Bounds on the magnetization curve of the mixed-spin (1/2, 1) Heisenberg antiferromagnet on the triakis triangular lattice, J = (1, 3/4)

Spins 1/2 (A sites) and 1 (B sites) sit on the infinite triakis triangular lattice (the dual of the tiling 3.12²). Its 2D cell has three sites (A, B1, B2), and A(1,0) is A shifted by (1,0) cells. Each cell's nine bonds form two symmetry classes:
class 1, J₁ = 1: A–A(1,0), A–A(0,1), A–A(1,−1) (making a connected net)
class 2, J₂ = 3/4: A–B1, A–B1(1,0), A–B1(0,1), A–B2, A–B2(−1,0), A–B2(0,−1) (making a connected net)
H = Σ J Sᵢ·Sⱼ − h Σ Sᶻᵢ counts each bond once, with ħ = 1. Bound the ground-state energy per site e at every h ≥ 0, and the field h* at which all spins become polarized.

Decimal bounds and ranges are rounded outwards (lower ends down, upper ends up). Gaps come from the rounded bounds.

Let c₁, c₂ be the mean of ⟨S·S⟩ over each class, and m that of ⟨Sᶻ⟩, which by site letter is m = (1/3)m(A) + (2/3)m(B). Then e = c₁ + (3/2)c₂ − hm. A piece with total spin T has Tᶻ ≤ T, so any rising line under its levels, plotted against T, is an operator inequality in Tᶻ. Averaged over the piece's symmetry copies, it holds for these means in any state. S₁, S₂, … are a piece's spins as listed, and a sum of spins shares its letter with its quantum number.

The bond A–A(1,0) has levels −3/4, 1/4 at T = 0, 1, so c₁ ≥ max[−3/4, 2m(A) − 3/4].
The bond A–B1 has levels −1, 1/2 at T = 1/2, 3/2, so c₂ ≥ max[−1, (3/2)m(A) + (3/2)m(B) − 7/4].
(a) On the tetrahedron {A, A(−1,0), A(0,−1), B1}, T = S₁+S₂+S₃+S₄ gives S₁·S₂ + S₁·S₃ + S₁·S₄ + S₂·S₃ + S₂·S₄ + S₃·S₄ = (1/2)T(T+1) − 17/8. Its lowest level for each T is −7/4, −1/4, 9/4 at T = 1/2, 3/2, 5/2, and Tᶻ averages to 3m(A) + m(B). So
  3c₁ + 3c₂ ≥ max[−7/4, (9/2)m(A) + (3/2)m(B) − 5/2, (15/2)m(A) + (5/2)m(B) − 4].
(b) On the six-arm star {A, B1, B2, B1(1,0), B1(0,1), B2(−1,0), B2(0,−1)}, K = S₂+…+S₇ and T = S₁+K give S₁·K = (1/2)T(T+1) − (1/2)K(K+1) − 3/8. Its lowest level for each T is −1, −3/2, −2, −5/2, −3, −7/2, 3 at T = 1/2, 3/2, 5/2, 7/2, 9/2, 11/2, 13/2, and Tᶻ averages to m(A) + 6m(B). So
  6c₂ ≥ max[−7/2, (13/2)m(A) + 39m(B) − 157/4].

Minimizing e under these, with c₁ ≤ 1/4, c₂ ≤ 1/2, |m(A)| ≤ 1/2 and |m(B)| ≤ 1, gives a broken line:
h | optimal c₁, c₂ | optimal m(A), m(B) | e ≥
0 to 117/56 | 0, −7/12 | −1/6, 17/18 | −7/8 − (31/54)h
117/56 to 221/40 | −13/444, −41/74 | −11/74, 35/37 | −191/222 − (43/74)h
221/40 to 49/8 | −13/36, −2/9 | −1/6, 1 | −25/36 − (11/18)h
49/8 to 73/8 | −2/9, 5/36 | 1/6, 1 | −1/72 − (13/18)h
above 73/8 | 1/4, 1/2 | 1/2, 1 | 1 − (5/6)h
As e is concave in h, and its slope is at least −5/6, only the corners need proof, each by a positive combination of the inequalities:
  h = 0: e = (c₁ + c₂) + (1/2)c₂ ≥ −7/12 − 7/24 = −7/8
  h = 117/56: e = (13/70)(2c₂ − 3m(A) − 3m(B)) + (c₁ + c₂) + (3/280)(12c₂ − 13m(A) − 78m(B)) ≥ −13/20 − 7/12 − 471/560 = −697/336
  h = 221/40: e = (2/15)(c₁ + c₂) + (13/30)(2c₁ + 2c₂ − 3m(A) − m(B)) + (1/24)(12c₂ − 13m(A) − 78m(B)) ≥ −7/90 − 13/18 − 157/48 = −977/240
  h = 49/8: e = (1/3)(−m(B)) + (1/2)(2c₁ + 2c₂ − 3m(A) − m(B)) + (1/24)(12c₂ − 13m(A) − 78m(B)) ≥ −1/3 − 5/6 − 157/48 = −71/16
  h = 73/8: e = 2(−m(B)) + (1/6)(6c₁ + 6c₂ − 15m(A) − 5m(B)) + (1/24)(12c₂ − 13m(A) − 78m(B)) ≥ −2 − 4/3 − 157/48 = −317/48

Trial states give upper bounds. In the cone state the spins have azimuth 0° at A, 180° at B1, 180° at B2 in every cell, and one polar angle θ. So e ≤ −(1/2) sin²θ + cos²θ − (5/6)h cos θ, which is least at cos θ = (5/18)h, up to 1.
State 1 has A down and the rest up: c₁ = 1/4, c₂ = −1/2 and m = 1/2, so e ≤ −1/2 − (1/2)h.
State 2 has all spins up: c₁ = 1/4, c₂ = 1/2 and m = 5/6, so e ≤ 1 − (5/6)h.

The pieces are added one at a time below. Gaps are relative to 0.500, the size of the trial energy at h = 0. The last column is what the inequalities allow once e is at most the trial energy, before that is rounded.
h | e ≥ from bonds | with (a) | with (b) | e ≤ | gap | m over its saturated value
0 | −2.250 | −1.000 | −0.875 | −0.500 (state 1) | 75% | ≤ 0.78
2 | −3.250 | −2.075 | −2.024 | −1.500 (state 1) | 105% | 0.37 to 0.86
4 | −4.250 | −3.278 | −3.185 | −2.500 (state 1) | 137% | 0.48 to 0.97
6 | −5.250 | −4.500 | −4.362 | −4.000 (state 2) | 72% | 0.62 to 1.00
8 | −6.459 | −5.862 | −5.792 | −5.666 (state 2) | 25% | 0.78 to 1.00

Above h = 73/8 the lower bound equals the polarized state's energy, so h* ≤ 73/8. The cone is lower than that state up to h = 18/5. Small tilts εu, with u = 1, 0, 0 on A, B1, B2 and reversed with each step along the first axis, do better. As Σ(uᵢ − uⱼ)² is 8 and 6 by class, they change a cell's energy by ε²/2 times hΣSᵢuᵢ² − ΣJSᵢSⱼ(uᵢ − uⱼ)² = (1/2)h − 17/4, which is negative for h < 17/2. So 8.500 ≤ h* ≤ 9.125.